The spin of six strongly repelling electrons on an eight-dot piece of the triangular lattice

The dots, with one orbital each, lie on a triangular grid:

   1   2
 3   4   5   6
       7   8

The 13 nearest-neighbour bonds are 1–2, 3–4–5–6, 7–8, 1–3, 1–4, 2–4, 2–5, 4–7, 5–7, 5–8 and 6–8. The Hamiltonian is H = −t Σ hᵢⱼ + U Σ nᵢ↑nᵢ↓, where hᵢⱼ = Σσ (c†ᵢσ cⱼσ + h.c.) hops along a bond. Here t = 1, so energies are in units of t.

This finite Hubbard model holds six electrons, and E(S) is its lowest energy with total spin S. Which spin does the ground state have at large U, and from which U on can that be proved?

Each U that suffices for the proof is rounded up, as are bounds marked ≤. Ratios come from the printed numbers.

The one-electron levels are −3.549201, −1.956295, −0.209057, −0.182297, 0.800331, 1.338261, 1.827091 and 1.931167. The fully polarized state fills the lowest six, for an energy of −3.7583 at any U. Let T be the hopping, P project on states with no doubly occupied dot, and Q = 1 − P. At U = ∞ only PTP is left.

S | multiplets in P | in Q | lowest of T | lowest of PTP
0 | 140 | 1036 | −11.4291 | −5.10135
1 | 252 | 1260 | −11.4023 | −5.11231
2 | 140 | 280 | −8.6457 | −4.63608
3 | 28 | 0 | −3.7583 | −3.75826

The triplet wins at U = ∞, and since that state feels no repulsion, its energy E* ≈ −5.11231 is an upper bound at every U. For another spin, let γ be the height of PTP above E*, and κ the depth of T below E*, so that Q(H − E*)Q ≥ U − κ. With B = QTP, the Schur complement shows that this spin lies above E* once U > κ + ‖B(PTP − E*)⁻¹B†‖, and more crudely once U > κ + ‖B‖²/γ. For S = 0 the crude value is about 6.3168 + 26.85/0.01096. Keeping all of QHQ gives the exact U at which the spin passes E*. Each value is rounded up and verified (1.4 s in all), and covers every larger U. S = 3 has no states in Q, and stays above E*.

S | κ | γ | ‖B‖² | U that suffices: crude | with the resolvent | with all of QHQ
0 | 6.3168 | 0.01096 | 26.85 | 2457 | 2250 | 2242
2 | 3.5334 | 0.47623 | 16.83 | 38.9 | 36.9 | 31.3

So the ground state is a triplet for every U ≥ 2242. The crude test asks for 1.10 times that, and the resolvent for 1.00 times. The triplet's own energy is lower at finite U, and an upper bound found at one U holds for all smaller U. Using it in place of E* extends the proof a step at a time.

from U | E(1) ≤ | first other spin to reach it | proved down to U
2242 | −5.1232 | 0 | 1124
1124 | −5.1341 | 0 | 750
750 | −5.1449 | 0 | 563
563 | −5.1558 | 0 | 450
450 | −5.1667 | 0 | 375
375 | −5.1775 | 0 | 322
322 | −5.1882 | 0 | 282
282 | −5.1989 | 0 | 251

Together these prove S = 1 for all U ≥ 251, where we stop. Uncertified values of E(S) − E*, for the spins that depend on U, are:

U | S = 0 | S = 1 | S = 2
10 | −1.986 | −2.017 | −0.811
20 | −1.107 | −1.124 | −0.241
50 | −0.464 | −0.476 | 0.172
100 | −0.231 | −0.242 | 0.322
200 | −0.111 | −0.122 | 0.398
500 | −0.038 | −0.049 | 0.445
1000 | −0.014 | −0.025 | 0.461

Other electron numbers N < 8 go the same way.

N | E* | other S | κ | γ | ‖B‖² | U with the resolvent | with all of QHQ
2 | −5.9640 (S = 0) | 1 | −0.4585 | 0.4585 | 0.00 | 0 | 0
3 | −6.9677 (S = 1/2) | 3/2 | −1.2531 | 1.2531 | 0.00 | 0 | 0
4 | −7.2897 (S = 0) | 1 | 1.9741 | 0.5459 | 17.10 | 25.4 | 19.2
4 | the same | 2 | −1.3929 | 1.3929 | 0.00 | 0 | 0
5 | −6.3455 (S = 1/2) | 3/2 | 3.1006 | 0.2916 | 17.33 | 56.6 | 50.8
5 | the same | 5/2 | −1.2490 | 1.2490 | 0.00 | 0 | 0
7 | −3.0205 (S = 1/2) | 3/2 | 7.5815 | 0.0918 | 23.49 | 255 | 247
7 | the same | 5/2 | 4.2870 | 0.2696 | 16.03 | 62.5 | 57
7 | the same | 7/2 | −1.0893 | 1.0893 | 0.00 | 0 | 0